Bosons with frustrated hopping on the breathing pyrochlore lattice at filling 1/2

Each site of the infinite breathing pyrochlore lattice (up and down tetrahedra share corners) holds any number of bosons, n = b†b. A site has 3 up bonds and 3 down bonds.
H = Σ_up K_ij + 2 Σ_down K_ij + Σ u_i, with K_ij = b_i†b_j + h.c. and u = 30n(n − 1).
Bound e, the lowest energy per site at mean density ⟨n⟩ = 1/2.

Bounds and percentage ranges are rounded outwards (lower ends down, upper ends up). Gaps and other percentages come from the printed numbers.

Anderson's bound writes H as a sum of overlapping cluster Hamiltonians h, each at least its lowest level. Single bonds need no chemical potential here. Each h conserves N = Σ n, so small N can be diagonalized (levels at or near the minimum are rounded down, to certified floors). For the tail of large N, h is bounded by a sum of one-site floors, since ±K_ij ≤ n_i + n_j.
An up bond has h = K₁₂ + (1/9)(u₁ + u₂). On |0, 2⟩, |1, 1⟩, |2, 0⟩ it is [20/3, √2, 0; √2, 0, √2; 0, √2, 20/3]. For N = 0…2 the lowest levels are 0, −1.0001, −0.554. For whole n the floor is (10/3)n² − (13/3)n ≥ 5n − 6 on each end, so h ≥ 5N − 12, which is at least 3 from N = 3 on.
A down bond has 2 times the h of an up bond.
So e ≥ 3/2 × (−1.0001) + 3/2 × (−2.0002) ≥ −4.501.

Trial states bound e from above. The best Gutzwiller product of one-site states that was found has probabilities P(0), P(1), … ≈ 0.501, 0.499, <0.001, … with |⟨b⟩| = 0.53; its phases are optimized over a 4-site cell. From its unrounded amplitudes, on-site energy 0.039 and hopping −0.827 give e ≤ −0.788. Products of clusters of 2 sites, holding 1/3 of the down bonds, give −1.004. Those of 3 sites, holding 1/6 of the up bonds and 1/2 of the down bonds, give −0.946. Those of 4 sites, holding all the down bonds, give −1.035.

In the table, a cluster's bonds first have equal weights within a class, each with its share of its ends. Then each u, n and bond gets its own weight. The chemical potential is optimized for every entry. Sectors up to the listed N are certified one by one. A 4-clique is four mutually bonded sites. Gaps from the reweighted bounds to −1.035 are relative to T = 1.06, the size of the hopping energy in the cluster product.
clusters | sites | N ≤ | states in the largest sector | e ≥ (equal) | e ≥ (reweighted) | gap | seconds
bonds | 2, 2 | 24 | 25 | −4.501 | −4.501 | 327% | 0.3
pairs of adjacent bonds of one class | 3, 3 | 5 | 21 | −3.478 | −3.478 | 230% | 0.1
triangles | 3, 3 | 5 | 21 | −1.604 | −1.604 | 54% | 0.08
4-cliques | 4, 4 | 6 | 84 | −1.501 | −1.501 | 44% | 0.1

For the 4-cliques, leaving the weights of n or of u unoptimized gives −1.501 or −1.501. With all weights free, also making equivalent sites agree on every P(n) up to n = 4 adds nothing visible. Thus −1.501 ≤ e ≤ −1.035, and the Gutzwiller bound is too high by 23% to 68% of T.

With the hopping scaled by s, using reweighted 4-cliques:
s | e ≥ | Gutzwiller e ≤ | its largest |⟨b⟩|
1/4 | −0.376 | −0.189 | 0.51
1/2 | −0.751 | −0.384 | 0.51
3/4 | −1.126 | −0.583 | 0.52
5/4 | −1.876 | −0.997 | 0.53
3/2 | −2.251 | −1.211 | 0.54
2 | −3.001 | −1.655 | 0.55
As e is concave in s, the true hopping energy at s = 1 is at least (−3.001 + 1.035)/1 = −1.966 and at most (−1.035 + 0.376)/0.75 < −0.878.